A Robin wall in a quadratic-plus-cubic potential

(a) A particle on x > 0, with ψ′(0) = −(1/4)ψ(0), has H = −d²/dx² + V with V = 4x³ + 9x² (ħ²/2m = 1). Enclose its lowest energy E₀.
(b) A particle on x > 0, with ψ′(0) = −(1/2)ψ(0), has H = −d²/dx² + V with V = 4x³ + 9x² (ħ²/2m = 1). Enclose its lowest energy E₀.
(c) A particle on x > 0, with ψ′(0) = −ψ(0), has H = −d²/dx² + V with V = 4x³ + 9x² (ħ²/2m = 1). Enclose its lowest energy E₀.

Bounds are rounded outwards (lower ones down, upper ones up). Gaps and percentages come from the rounded numbers as printed.

(a) The energy is ∫(ψ′² + Vψ²) − (1/4)ψ(0)². Completing the square with any W gives ∫((ψ′ + Wψ)² + Uψ²), with U = V + W′ − W², plus a boundary term. The boundary term is (W(0) − 1/4)ψ(0)², so W(0) = 1/4 gives E₀ ≥ inf U.

For W = 1/4, U = 4x³ + 9x² − 1/16, and
  U + 1/8 = 4x³ + 9x² + 1/16 ≥ 0
so E₀ ≥ −1/8 > −0.13.

With W = 1/4 + ax, inf U is largest near a = 3.02. For W = 1/4 + 3x, U = 4x³ + 9x² + 3 − (9x² + 3x/2 + 1/16), and
  U − 31/12 = 4x³ − 3x/2 + 17/48 = (x − 7/20)²(4x + 197/80) + (27/80)(x − 71/180)² ≥ 0
so E₀ ≥ 31/12 > 2.58.

Upper bound. In this form of the energy a trial state needs no condition at 0. Take ψ = (1 + 3x)φ with φ = e^(−3x), so that ψ′/φ = −9x. Averaging over the normalized φ², ⟨xⁿ⁺¹⟩/⟨xⁿ⟩ = (n + 1)/6, so ⟨x⟩ = 1/6, ⟨x²⟩ = 1/18, ⟨x³⟩ = 1/36, ⟨x⁴⟩ = 1/54 and ⟨x⁵⟩ = 5/324. Then
  norm = ⟨9x² + 6x + 1⟩ = 1/2 + 1 + 1 = 5/2
  kinetic = ⟨81x²⟩ = 9/2
  potential = ⟨36x⁵ + 105x⁴ + 58x³ + 9x²⟩ = 5/9 + 35/18 + 29/18 + 1/2 = 83/18
Also ψ(0)²/∫φ² = 6, so E₀ ≤ (9/2 + 83/18 − 3/2)/(5/2) = 137/45 < 3.05.

So 2.58 ≤ E₀ ≤ 3.05, a gap of 16% of the height above the sum of min V and the bare contact level (2.89). Numerically (uncertified) E₀ ≈ 2.825. On the same scale the lower bounds −0.13 and 2.58 miss it by 102% and 8.5%, and the upper by 7.8%.

(b) The energy is ∫(ψ′² + Vψ²) − (1/2)ψ(0)². The boundary term is (W(0) − 1/2)ψ(0)², so W(0) = 1/2 gives E₀ ≥ inf U.

For W = 1/2, U = 4x³ + 9x² − 1/4, and
  U + 1/4 = 4x³ + 9x² ≥ 0
so E₀ ≥ −1/4 = −0.25.

With W = 1/2 + ax, inf U is largest near a = 2.69. For W = 1/2 + 5x/2, U = 4x³ + 9x² + 5/2 − (25x²/4 + 5x/2 + 1/4), and
  U − 11/6 = 4x³ + 11x²/4 − 5x/2 + 5/12 = (x − 1/3)²(4x + 29/12) + 3(x − 2/9)² ≥ 0
so E₀ ≥ 11/6 > 1.83.

Upper bound. Take ψ = (1 + 7x/2)φ with φ = e^(−7x/2), so that ψ′/φ = −49x/4. Averaging over the normalized φ², ⟨xⁿ⁺¹⟩/⟨xⁿ⟩ = (n + 1)/7, so ⟨x⟩ = 1/7, ⟨x²⟩ = 2/49, ⟨x³⟩ = 6/343, ⟨x⁴⟩ = 24/2401 and ⟨x⁵⟩ = 120/16807. Then
  norm = ⟨49x²/4 + 7x + 1⟩ = 1/2 + 1 + 1 = 5/2
  kinetic = ⟨2401x²/16⟩ = 49/8
  potential = ⟨49x⁵ + 553x⁴/4 + 67x³ + 9x²⟩ = 120/343 + 474/343 + 402/343 + 18/49 = 1122/343
Also ψ(0)²/∫φ² = 7, so E₀ ≤ (49/8 + 1122/343 − 7/2)/(5/2) = 16179/6860 < 2.36.

So 1.83 ≤ E₀ ≤ 2.36, a gap of 22% of the height above the sum of min V and the bare contact level (2.46). Numerically (uncertified) E₀ ≈ 2.210. On the same scale the lower bounds −0.25 and 1.83 miss it by 100% and 15%, and the upper by 6.1%.

(c) The energy is ∫(ψ′² + Vψ²) − ψ(0)². The boundary term is (W(0) − 1)ψ(0)², so W(0) = 1 gives E₀ ≥ inf U.

For W = 1, U = 4x³ + 9x² − 1, and
  U + 1 = 4x³ + 9x² ≥ 0
so E₀ ≥ −1.

With W = 1 + ax, inf U is largest near a = 2.05. For W = 1 + 2x, U = 4x³ + 9x² + 2 − (4x² + 4x + 1), and
  U − 1/3 = 4x³ + 5x² − 4x + 2/3 = (x − 1/3)²(4x + 14/3) + 3(x − 2/9)² ≥ 0
so E₀ ≥ 1/3 > 0.33.

Upper bound. Take ψ = (1 + 8x/3)φ with φ = e^(−10x/3), so that ψ′/φ = −80x/9 − 2/3. Averaging over the normalized φ², ⟨xⁿ⁺¹⟩/⟨xⁿ⟩ = 3(n + 1)/20, so ⟨x⟩ = 3/20, ⟨x²⟩ = 9/200, ⟨x³⟩ = 81/4000, ⟨x⁴⟩ = 243/20000 and ⟨x⁵⟩ = 729/80000. Then
  norm = ⟨64x²/9 + 16x/3 + 1⟩ = 8/25 + 4/5 + 1 = 53/25
  kinetic = ⟨6400x²/81 + 320x/27 + 4/9⟩ = 32/9 + 16/9 + 4/9 = 52/9
  potential = ⟨256x⁵/9 + 256x⁴/3 + 52x³ + 9x²⟩ = 162/625 + 648/625 + 1053/1000 + 81/200 = 1377/500
Also ψ(0)²/∫φ² = 20/3, so E₀ ≤ (52/9 + 1377/500 − 20/3)/(53/25) = 8393/9540 < 0.88.

So 0.33 ≤ E₀ ≤ 0.88, a gap of 31% of the height above the sum of min V and the bare contact level (1.78). Numerically (uncertified) E₀ ≈ 0.777. On the same scale the lower bounds −1.00 and 0.33 miss it by 100% and 25%, and the upper by 5.8%.